Closed-form bounds for a benzenoid C₃₃H₁₉ radical of eight rings in the Hubbard model

The molecule is C₃₃H₁₉, with the SMILES [CH]1C=CC=C2C=C3C=C4C(=CC5=CC=CC6=CC7=CC8=CC=CC=C8C=C7C4=C65)C=C3C=C12. Its 33 carbons, numbered in that order, have one π orbital each, and the 40 bonds are 1–2–…–29, 30–31–32–33, 1–33, 5–33, 7–31, 9–28, 10–30, 12–29, 16–29, 18–27 and 20–25. The Hamiltonian is H = −t Σ hᵢⱼ + U Σ nᵢ↑nᵢ↓, where hᵢⱼ = Σσ (c†ᵢσ cⱼσ + h.c.) hops along a bond. Here t = 1 and U = 4, so energies are in units of t.

We bracket E₀, the lowest energy of this finite lattice model with 33 π electrons, from the bond graph and its spectrum. Working figures are rounded, while bounds come from interval arithmetic.

Bounds are rounded outwards (lower ones down, upper ones up), and working figures to the nearest. Gaps and percentages come from the printed bounds.

The graph is bipartite, with the 17 atoms 1, 3, 5, 7, 9, 11, 13, 15, 17, 19, 21, 23, 25, 27, 29, 30 and 32 on one sublattice and 16 on the other, so by Lieb's theorem the ground state has spin 1/2. Its adjacency matrix A has one zero eigenvalue, and the others are ±x, where y = x² solves y¹⁶ − 40y¹⁵ + 719y¹⁴ − … + 2185 = 0. So x = 2.6068, 2.4078, 2.2693, 2.0492, 1.8512, 1.6936, 1.4804, 1.3741, 1.3436, 1.2241, 1.1183, 1 (twice), 0.8640, 0.5470 and 0.2889. Dropping the repulsion gives E₀ ≥ −2Σx ≥ −46.237.

At half filling the repulsion equals 2Σ(nᵢ − 1)². Give each atom all of its repulsion and half of each hop. Its d neighbours act as one orbital with hopping √d/2, so that star's lowest energy is 1 − √(1 + d). With 19 of degree 2 and 14 of degree 3, E₀ ≥ −19×0.7321 − 14×1.0000 = −27.9099.

Langer and Mattis's bound splits H − 33 by spin, into two copies of Tσ + Σsᵢ(nᵢσ − ½), where Tσ is one spin's hopping and sᵢ = 2nᵢ,−σ − 1 = ±1 is conserved. With s the diagonal matrix of those signs, each is at least −½tr√(A² + 1 − (As + sA)). Changing sign on one sublattice reverses only the last term, so by concavity it can be dropped:
E₀ ≥ 33 − tr√(A² + 1) ≈ 33 − 2(2.7920 + 2.6072 + 2.4799 + 2.2802 + 2.1040 + 1.9668 + 1.7865 + 1.6995 + 1.6749 + 1.5806 + 1.5002 + 2×1.4142 + 1.3216 + 1.1398 + 1.0409) − 1 = −25.6050, and the certified bound is E₀ ≥ −25.605.

Counting closed walks avoids the eigenvalues. From tr A² = 80, Jensen's inequality gives E₀ ≥ 33 − 33√(80/33 + 1) ≥ −28.066. The graph has 40 bonds, 61 two-bond paths, 92 three-bond paths, 14 three-armed stars and eight 6-cycles, so tr A⁴ = 2×40 + 4×61 = 324 and tr A⁶ = 2×40 + 12×61 + 6×92 + 12×14 + 12×8 = 1628. The Gauss rule with these moments of y = x² has nodes at the roots of 1073y² − 6951y + 6316, 1.0931 and 5.3850, with weights 22.7649 and 10.2351. It can only overestimate √(y + 1), whose fourth derivative is negative, so E₀ ≥ −25.798, which recovers 92% of the 2.461 that Jensen lost.

For upper bounds, let the two spins fill the negative levels of −A with opposite staggered potentials ±Δ. At Δ = 1.5, with ω = √(x² + Δ²), each eigenvalue ±x contributes −x²/ω to the hopping energy and Δ/ω to the total staggered moment.

x | eigenvalues | ω | x²/ω | Δ/ω
2.6068 | 2 | 3.008 | 2.259 | 0.499
2.4078 | 2 | 2.837 | 2.044 | 0.529
2.2693 | 2 | 2.720 | 1.893 | 0.551
2.0492 | 2 | 2.540 | 1.653 | 0.591
1.8512 | 2 | 2.383 | 1.438 | 0.629
1.6936 | 2 | 2.262 | 1.268 | 0.663
1.4804 | 2 | 2.108 | 1.040 | 0.712
1.3741 | 2 | 2.034 | 0.928 | 0.737
1.3436 | 2 | 2.014 | 0.896 | 0.745
1.2241 | 2 | 1.936 | 0.774 | 0.775
1.1183 | 2 | 1.871 | 0.668 | 0.802
1.0000 | 4 | 1.803 | 0.555 | 0.832
0.8640 | 2 | 1.731 | 0.431 | 0.867
0.5470 | 2 | 1.597 | 0.187 | 0.939
0.2889 | 2 | 1.528 | 0.055 | 0.982
0.0000 | 1 | 1.500 | 0.000 | 1.000

The hopping energy is −33.288, and the moment per atom is m = 0.7385. Each atom's double occupancy is (1 − mᵢ²)/4, and uneven moments only lower the total, so this spin-density wave's repulsion is at most 33(1 − m²) ≈ 15.002, and E₀ ≤ −18.286. A self-consistent unrestricted determinant reaches −18.351, with |n↑ − n↓| = 0.78 (6, 11, 17, 19, 30, 32), 0.77 (1, 4, 8, 13, 15, 21, 24, 26), 0.76 (2, 3, 14, 22, 23), 0.68 (9, 27, 28, 29) and 0.67 (5, 7, 10, 12, 16, 18, 20, 25, 31, 33) on the atoms in brackets.

A product of singlets puts the six-electron ground state on the hexagons {1, 2, 3, 4, 5, 33}, {7, 8, 9, 10, 30, 31}, {12, 13, 14, 15, 16, 29} and {18, 19, 20, 25, 26, 27} (at most −3.6687 each) and the two-electron one on 21–22 and 23–24 (2 − √8 = −0.8284 each), and leaves one electron on each of atoms 6, 11, 17, 28 and 32. The other 14 bonds average to zero, so E₀ ≤ −16.331.

With the unrestricted determinant, −25.605 ≤ E₀ ≤ −18.351, a gap of 40% of that state's binding energy from separate atoms. The ground state is also a trial state at any other U′, with energy E₀ + (U′ − 4)D, where D = Σ⟨nᵢ↑nᵢ↓⟩. Langer and Mattis's bound is −42.471 at U′ = 0.5 and −11.728 at U′ = 12.5, so (−11.728 + 18.351)/8.5 ≤ D ≤ (−18.351 + 42.471)/3.5. The mean double occupancy D/33 therefore lies between 0.023 and 0.209.